Bottom of the lowest band, from local energies, in a face-centred cubic lattice with space group F4̄3m

A particle in the infinite continuum has H = −∇² + V, where

V = 6 C₁ + 2 C₂
C₁ = cos x cos y cos z
C₂ = sin 3x sin y sin z + cyclic

Lengths are in units of a/2π and energies of (2πħ/a)²/2m, for a cube of side a. Reciprocal vectors G = (h, j, l) have integer entries that are all even or all odd, and |G|² = h² + j² + l². Bound the least energy E₀, which is measured from V's mean. “+ cyclic” adds the two images, under x → y → z → x, of all the terms before it in its sum.

Bounds and percentage ranges are rounded outwards (lower limits down, upper ones up). Percentages come from the printed numbers.

Term by term V ≥ −(6×1 + 2×3) = −12, and subdividing the cell proves V ≥ v = −6.01. To improve on E₀ ≥ −6.01, write H = (∇ + ∇S)†·(∇ + ∇S) + ε, with S real and periodic. Here ε = V + ∇²S − |∇S|² is the local energy of exp(−S). The first term is nonnegative and annihilates exp(−S), so min ε ≤ E₀ ≤ max ε (Barta).

Build S from C₁ and C₂. Each symmetrized wave C below has −∇²C = tC, so its coefficient in ∇Cᵢ·∇Cⱼ is that in CᵢCⱼ times (tᵢ + tⱼ − t)/2.

wave | t | size at most
C₁ | 3 | 1
C₂ | 11 | 3
C₃ = cos 2x + cos 2y + cos 2z | 4 | 3
C₄ = cos(2x + 2y) + cos(2x − 2y) + cyclic | 8 | 6
C₅ = cos 2x cos 2y cos 2z | 12 | 1
C₆ = sin 2x sin 2y sin 2z | 12 | 1
C₇ = cos 4x cos 2y + cos 4x cos 2z + cyclic | 20 | 6
C₈ = cos 4x cos 2y cos 2z + cyclic | 24 | 3
C₉ = sin 4x sin 2y sin 2z + cyclic | 24 | 3
C₁₀ = cos(4x + 4y) + cos(4x − 4y) + cyclic | 32 | 6
C₁₁ = cos 6x + cos 6y + cos 6z | 36 | 3
C₁₂ = cos 4x cos 4y cos 2z + cyclic | 36 | 3
C₁₃ = cos 6x cos 2y + cos 6x cos 2z + cyclic | 40 | 6
C₁₄ = cos 6x cos 2y cos 2z + cyclic | 44 | 3

C₁² = 1/8 + (1/8) C₃ + (1/16) C₄ + (1/8) C₅, so |∇C₁|² = 3/8 + (1/8) C₃ − (1/16) C₄ − (3/8) C₅
C₁C₂ = (3/8) C₆ + (1/8) C₉, so ∇C₁·∇C₂ = (3/8) C₆ − (5/8) C₉
C₂² = 3/8 − (1/4) C₃ + (3/16) C₄ − (3/4) C₅ − (1/4) C₇ + (1/2) C₈ + (1/8) C₁₀ − (1/8) C₁₁ − (1/4) C₁₂ + (1/8) C₁₃ − (1/8) C₁₄, so |∇C₂|² = 33/8 − (9/4) C₃ + (21/16) C₄ − (15/4) C₅ − (1/4) C₇ − (1/2) C₈ − (5/8) C₁₀ + (7/8) C₁₁ + (7/4) C₁₂ − (9/8) C₁₃ + (11/8) C₁₄

For S = s₁C₁ + s₂C₂, ε has mean −0.375 s₁² − 4.125 s₂², and its terms include C₁ times 6 − 3 s₁ and C₂ times 2 − 11 s₂.

The coefficients 2 and 2/11 would make ∇²S cancel V. Tuned for a term-by-term estimate, S = 0.83 C₁ + 0.18 C₂ gives
ε = −0.3919875 + 3.51 C₁ + 0.02 C₂ − 0.0132125 C₃ + 0.00053125 C₄ + 0.3798375 C₅ − 0.11205 C₆ + 0.0081 C₇ + 0.0162 C₈ + 0.18675 C₉ + 0.02025 C₁₀ − 0.02835 C₁₁ − 0.0567 C₁₂ + 0.03645 C₁₃ − 0.04455 C₁₄.
The waves add up to at most 5.492 in size, so E₀ ≥ −5.89.

Tuned for the true minimum, S = 1.3 C₁ + 0.13 C₂ gives
ε = −0.7034625 + 2.1 C₁ + 0.57 C₂ − 0.173225 C₃ + 0.08344375 C₄ + 0.697125 C₅ − 0.12675 C₆ + 0.004225 C₇ + 0.00845 C₈ + 0.21125 C₉ + 0.0105625 C₁₀ − 0.0147875 C₁₁ − 0.029575 C₁₂ + 0.0190125 C₁₃ − 0.0232375 C₁₄.
Subdivision proves −2.35 ≤ ε ≤ 2.2 everywhere.

Since min ε is concave in S, it can be maximized numerically, and then proved by subdivision. The listed waves join S in order of their terms' sizes in the last ε above. The shortfall is measured from the upper end of −1.653 ≤ E₀ ≤ −1.652, which Ritz's method and a Schur complement give in 784 fully symmetric functions (the ground state is positive, so it has that symmetry).

waves in S | rounded coefficients of C₁, C₂ | E₀ ≥ | relative shortfall | time
C₁ and C₂ | 1.3, 0.13 | −2.341 | 42% | 0.9 s
+ C₅, C₉ | 1.6, 0.15 | −2.026 | 23% | 0.8 s
+ C₃, C₄, C₆ | 1.7, 0.15 | −1.898 | 15% | 0.8 s
+ C₇, C₈, C₁₀, C₁₁, C₁₂, C₁₃, C₁₄ | 1.7, 0.15 | −1.832 | 11% | 1.2 s

Add one wave to C₁ and C₂ and optimize again, for six of the twelve others. C₃ with a rounded coefficient of −0.036 gives E₀ ≥ −2.248 (removing 13% of the shortfall), C₄ with 0.015 gives −2.205 (20%), C₅ with 0.058 gives −2.048 (43%) and C₁₃ with −0.00069 gives −2.274 (9.7%). C₆ and C₉ each remove little or nothing.

Second-order perturbation theory gives −6²×(1/8)/3 − 2²×(3/8)/11 ≈ −1.6364, which is provably too high, by 0.94% to 1.1% of |E₀|.